Lowest level of a quantum-well structure with 350 meV barriers

In this cross-section the outer rectangles reach to infinity. The inner columns are 5, 4 and 4 nm wide, and the inner rows, from the top, 6, 3 and 4 nm high.

  1    2   [3]   4    5
 [6]  [7]  [8]  [9]  10
 11  [12]  13   14   15
 16  [17] [18] [19]  20
 21   22   23   24   25

Brackets mark the well material, with V = 0 and effective mass m = 0.067. Elsewhere V = 350 meV and m = 0.1. Bound the lowest level E of −∇·c∇ + V in the plane, where c = (38.1/m) meV·nm², and its binding energy below the continuum of the quantum wells. Then bound the probabilities of some well-occupied rectangles.

Bounds, including those on the binding energy and probabilities, are rounded outwards (lower ones down, upper ones up). Gaps, binding energies and the probabilities' ranges come from the printed bounds.

In meV and nm, c = 568.7 in the well and 381.0 outside. Motion along any one column or row costs at least that line's one-dimensional lowest level ε.

line | well widths | ε ≥
column 1, 6, 11, 16, 21 | 6 nm | 67.4
column 2, 7, 12, 17, 22 | 13 nm | 21.6
column 3, 8, 13, 18, 23 | unbounded and 4 nm | 0
column 4, 9, 14, 19, 24 | 6 nm and 4 nm | 67
column 5, 10, 15, 20, 25 | no well | 350
row 1, 2, 3, 4, 5 | 4 nm | 110
row 6, 7, 8, 9, 10 | unbounded | 0
row 11, 12, 13, 14, 15 | 5 nm | 84.8
row 16, 17, 18, 19, 20 | 13 nm | 21.6
row 21, 22, 23, 24, 25 | no well | 350

The outermost lines put the continuum's edge between 67.402 and 67.403. With ε as the potential along the other axis, and the smaller c throughout, the adiabatic bound is E ≥ 29.5 by columns and 34.4 by rows. Hard walls around a 6 nm strip give E ≤ 568.7×π²/36 ≤ 156.0, too high to show binding.

Hersch's method gives each shared border its own number p, and adds p∫ψ² over that border to the energy on one side and −p∫ψ² on the other, which changes nothing in total. Each rectangle then separates into intervals with these Robin coefficients at their ends (c∂ψ/∂n + pψ = 0), and E is at least the lowest rectangle's level. The table gives each interval's two coefficients and its ground state, with rounded constants and coordinates measured within the rectangle, and adds up the exact levels, each rounded down.

rectangle | x ends: ground state | y ends: ground state | level ≥
1 | (open, −10): exp(0.0262x) | (−330, open): exp(−0.866y) | 350 − 0.3 − 285.9 = 63.8
2 | (10, −180): cosh(0.479x + 0.055) | (−280, open): exp(−0.735y) | 350 − 87.6 − 205.8 = 56.6
3 | (180, 265): cos(0.389x − 0.68) | (−130, open): exp(−0.229y) | 86.2 − 29.8 = 56.4
4 | (−265, 185): cosh(0.696(4−x) + 0.86) | (−200, open): exp(−0.525y) | 350 − 184.9 − 105.0 = 60.1
5 | (−185, open): exp(−0.486x) | (−275, open): exp(−0.722y) | 350 − 89.9 − 198.5 = 61.6
6 | (open, −65): exp(0.114x) | (265, 330): sin(0.333(6−y) + 0.52) | −7.5 + 63.1 = 55.6
7 | (65, 25): cos(0.169x − 0.59) | (80, 280): sin(0.262(6−y) + 0.49) | 16.3 + 39.1 = 55.4
8 | (−25, 105): cos(0.151x + 0.28) | (235, 130): cos(0.278y − 0.98) | 12.9 + 43.9 = 56.8
9 | (−105, 360): sinh(0.0548(4−x) + 0.087) | (340, 200): sin(0.319y + 0.49) | −1.8 + 57.9 = 56.1
10 | (−360, open): exp(−0.945x) | (210, 275): sin(0.353(6−y) + 0.45) | 350 − 340.2 + 47.4 = 57.2
11 | (open, −195): exp(0.512x) | (50, −265): cosh(0.709y + 0.19) | 350 − 99.9 − 191.7 = 58.4
12 | (195, 205): cos(0.328x − 0.81) | (110, −80): sinh(0.0956y + 0.54) | 61.1 − 5.3 = 55.8
13 | (−205, 0): cosh(0.551(4−x)) | (−125, −235): cosh(0.680y − 0.53) | 350 − 115.8 − 176.1 = 58.1
14 | (0, 250): cos(0.289x) | (−205, −340): cosh(0.920y − 0.67) | 350 + 31.8 − 322.6 = 59.2
15 | (−250, open): exp(−0.656x) | (5, −210): cosh(0.584y + 0.022) | 350 − 164.1 − 129.9 = 56.0
16 | (open, −340): exp(0.892x) | (260, −50): sin(0.166y + 0.24) | 350 − 303.5 + 10.4 = 56.9
17 | (340, 130): sin(0.333x + 0.51) | (350, −110): sinh(0.0933y + 0.15) | 63.0 − 5.0 = 58.0
18 | (−130, 165): sinh(0.217(4−x) + 0.97) | (340, 125): sin(0.381y + 0.57) | −26.9 + 82.7 = 55.8
19 | (−165, 345): sinh(0.264(4−x) + 0.47) | (315, 205): cos(0.412y − 0.93) | −39.6 + 96.6 = 57.0
20 | (−345, open): exp(−0.906x) | (200, −5): sin(0.264y + 0.47) | 350 − 312.5 + 26.5 = 64.0
21 | (open, −210): exp(0.551x) | (open, −260): exp(0.682y) | 350 − 115.8 − 177.5 = 56.7
22 | (210, 25): sin(0.271x + 0.46) | (open, −350): exp(0.919y) | 350 + 27.8 − 321.6 = 56.2
23 | (−25, 120): sin(0.176(4−x) + 0.51) | (open, −340): exp(0.892y) | 350 + 11.8 − 303.5 = 58.3
24 | (−120, 265): sinh(0.291(4−x) + 0.45) | (open, −315): exp(0.827y) | 350 − 32.2 − 260.5 = 57.3
25 | (−265, open): exp(−0.696x) | (open, −200): exp(0.525y) | 350 − 184.4 − 105.0 = 60.6

Hence E ≥ 55.4, set by rectangle 7. Subdividing tightens this. Each row below uses the optimal p on its grid for the lower bound, and Rayleigh–Ritz with piecewise biquadratic functions for the upper one. Those end in exponential tails.

parts per inner side | per open side | numbers p | lower | upper | gap/binding | time
1 | 1 | 40 | 56.17 | 64.83 | 101% | 10 ms
2 | 2 | 180 | 58.04 | 59.20 | 14% | 30 ms
4 | 4 | 760 | 58.61 | 58.90 | 3.4% | 0.1 s
8 | 8 | 3120 | 58.799 | 58.871 | 0.84% | 0.5 s
16 | 17 | 13284 | 58.850 | 58.869 | 0.22% | 3.0 s

It binds by 8.533 to 8.553 meV (the table divides by the first), where the adiabatic bound allows 33.1 and the certificate 12.1.

Add a potential ±v where the ground state has probability P. As a trial state it gives E(±v) ≤ E ± vP, so with E ≤ 58.869, Hersch's lower bounds on E(+v) and E(−v) confine P.

place | v | E(+v) ≥ | E(−v) ≥ | proved range of P | best trial state
7 | 5 | 60.401 | 57.111 | 30.6% to 35.2% | 32.9%
6 | 2 | 59.196 | 58.359 | 16.3% to 25.5% | 20.9%
8 | 5 | 59.696 | 57.816 | 16.5% to 21.1% | 18.8%
12 | 5 | 59.245 | 58.327 | 7.5% to 10.9% | 9.1%
the barrier | 5 | 59.079 | 58.516 | 4.2% to 7.1% | 5.7%